Klein–Gordon levels of a spinless particle in the Gaussian well, from both sides

In the continuum in two dimensions (ħ = c = 1, unit mass), (E − V)²ψ = (1 − ∇²)ψ with V = −0.8e^(−0.02r²). Bound the lowest positive E for m = 0, |m| = 1 and |m| = 2. Errors are relative to the binding energy 1 − E.

Bounds are rounded outwards (lower ones down, upper ones up). Errors come from the printed numbers.

In each sector, and for any φ(r), completing a square gives 1 − ∇² ≥ M = 1 + φ′ + (2|m| + 1)φ/r − φ². A solution needs (E − V)² ≥ M somewhere, and V ≤ 0, so E ≥ inf L with L = V + √M. From above, a trial energy E < 1 is at or above the level once ⟨(E − V)²⟩ ≥ 1 + ⟨p²⟩ in some state, so any reduced radial function u gives E ≤ ⟨V⟩ + √(1 + ⟨p²⟩ − ⟨V²⟩ + ⟨V⟩²). From a simple start, and with coefficients from convex optimization, each step adds the term that does best and can be rounded and proved in interval arithmetic, with near ties going to the shorter formula. A few of the others, picked by rank, are compared with it, using unrounded and uncertified optima. The tables give L at a few radii, the lower bound's error, and the time to round and prove it. Errors are measured from the middle of a validated node count's interval.

Take m = 0.
1. With φ = 0.3, M = 0.3/r + 0.91 and L ≥ 0.287, tightest at r ≈ 1.7.
2. Adding r/(100 + r²) removes 99% of the error. That gain would be 92% as large with r/√(25 + r²) and 24% with 1/(0.5 + r). The constant drops out. With φ = 17.6r/(100 + r²), M = 1 + 35.2/(100 + r²) − 344.96r²/(100 + r²)² and L ≥ 0.36184, tightest at r ≈ 2.4.
3. Adding r/(25 + r²) removes 82% of the error. That gain would be 98% as large with r/√(100 + r²) and under 1% with a constant. With φ = 18.3r/(100 + r²) − 0.182r/(25 + r²), M = 1 − 0.364/(25 + r²) + 36.6/(100 + r²) + 0.330876r²/(25 + r²)² + 6.6612r²/((100 + r²)(25 + r²)) − 371.49r²/(100 + r²)² and L ≥ 0.36251, tightest at r ≈ 0 and 3.1.
4. Adding r/√(100 + r²) removes 94% of the error. That gain would be 56% as large with r/(10 + r) and 20% with 1/(5 + r). With φ = 15.9r/(100 + r²) − 0.0807r/(25 + r²) + 0.20105r/√(100 + r²), φ′ + φ/r = 3180/(100 + r²)² − 4.035/(25 + r²)² + 0.20105(200 + r²)/(100 + r²)^(3/2) and L ≥ 0.3626494, tightest at r ≈ 0 and 2.9.
A node count gives 0.36265874 < E < 0.36265875.
step | L(0.2) | L(0.95) | L(2) | L(3.3) | L(5) | error | time
1 | 0.753 | 0.321 | 0.291 | 0.357 | 0.500 | 12% | 20 ms
2 | 0.36274 | 0.36247 | 0.36191 | 0.36252 | 0.36898 | 0.13% | 50 ms
3 | 0.36252 | 0.36257 | 0.36259 | 0.36252 | 0.36395 | 0.023% | 0.1 s
4 | 0.3626500 | 0.3626569 | 0.3626570 | 0.3626537 | 0.3627005 | 0.0015% | 0.2 s
u = √r e^(−0.41r) has ⟨p²⟩ = 0.1681, ⟨V⟩ ≈ −0.6879 and ⟨V²⟩ ≈ 0.4897, so the root is about 1.0731 and E ≤ 0.386 (3.7%). u = √r e^(−1.09√(r² + 36)) has ⟨p²⟩ ≈ 0.1581569, ⟨V⟩ ≈ −0.7101892 and ⟨V²⟩ ≈ 0.5114757, so the root is about 1.0728699 and E ≤ 0.362681 (0.0035%). The Schrödinger level, near 0.36874 with its rest mass, is too high by about 0.95%.

Take |m| = 1.
1. With φ = 0.5, M = 1.5/r + 0.75 and L ≥ 0.449, tightest at r ≈ 2.9.
2. Adding r/(100 + r²) removes 98% of the error. That gain would be 84% as large with r e^(−0.1r). The constant drops out. With φ = 18.1r/(100 + r²), M = 1 + 72.4/(100 + r²) − 363.81r²/(100 + r²)² and L ≥ 0.5101, tightest at r ≈ 3.3.
3. Adding r/√(100 + r²) removes 79% of the error. That gain would be 98% as large with r/(25 + r²). With φ = 15.6r/(100 + r²) + 0.246r/√(100 + r²), M = 1 + 0.984/√(100 + r²) + 62.4/(100 + r²) − 0.060516r²/(100 + r²) − 7.9212r²/(100 + r²)^(3/2) − 274.56r²/(100 + r²)² and L ≥ 0.51121, tightest at r ≈ 3.3.
A node count gives 0.5115034 < E < 0.5115035.
step | L(0.9) | L(2) | L(3.1) | L(4.5) | L(7) | error | time
1 | 0.767 | 0.486 | 0.451 | 0.507 | 0.682 | 13% | 10 ms
2 | 0.5125 | 0.5112 | 0.5102 | 0.5117 | 0.5262 | 0.29% | 40 ms
3 | 0.51219 | 0.51161 | 0.51122 | 0.51156 | 0.51222 | 0.060% | 90 ms
u = r^(3/2) e^(−0.56r) has ⟨p²⟩ = 0.3136, ⟨V⟩ ≈ −0.6073 and ⟨V²⟩ ≈ 0.3906, so the root is about 1.1366 and E ≤ 0.530 (3.8%). u = r^(3/2) e^(−1.4√(r² + 64)) has ⟨p²⟩ ≈ 0.30855274, ⟨V⟩ ≈ −0.62732993 and ⟨V²⟩ ≈ 0.40503428, so the root is about 1.13888599 and E ≤ 0.511557 (0.011%).

Take |m| = 2.
1. With φ = 0.6, M = 3/r + 0.64 and L ≥ 0.596, tightest at r ≈ 3.7.
2. Adding r e^(−r) removes 62% of the error. That gain would be 70% as large with e^(−0.5r). With φ = 0.73 − 1.39r e^(−r), M = 3.65/r + 0.4671 − 8.34e^(−r) + 3.4194r e^(−r) − 1.9321r²e^(−2r) and L ≥ 0.628, tightest at r ≈ 1.2 and 4.3.
3. Adding e^(−r) removes 31% of the error. That gain would be 89% as large with r e^(−0.05r). With φ = 0.77 − 2.5r e^(−r) + 2.5e^(−r), M = 3.85/r + 0.4071 + 12.5e^(−r)/r − 21.35e^(−r) + 6.35r e^(−r) − 6.25e^(−2r) + 12.5r e^(−2r) − 6.25r²e^(−2r) and L ≥ 0.634, tightest at r ≈ 4.5.
A node count gives 0.6476451 < E < 0.6476452.
step | L(2) | L(2.8) | L(4) | L(5.5) | L(8) | error | time
1 | 0.724 | 0.624 | 0.598 | 0.652 | 0.785 | 15% | 20 ms
2 | 0.657 | 0.654 | 0.630 | 0.646 | 0.742 | 5.6% | 60 ms
3 | 0.637 | 0.643 | 0.637 | 0.645 | 0.726 | 3.9% | 0.1 s
u = r^(5/2) e^(−0.66r) has ⟨p²⟩ = 0.4356, ⟨V⟩ ≈ −0.5270 and ⟨V²⟩ ≈ 0.3028, so the root is about 1.1877 and E ≤ 0.661 (3.8%). u = r^(5/2) e^(−1.15√(r² + 36)) has ⟨p²⟩ ≈ 0.4418079, ⟨V⟩ ≈ −0.5465750 and ⟨V²⟩ ≈ 0.3143302, so the root is about 1.1942453 and E ≤ 0.647671 (0.0073%).

Without the node counts, the best bounds above put the steps from one of these levels to the next between 0.14852 and 0.14891, and between 0.122 and 0.137.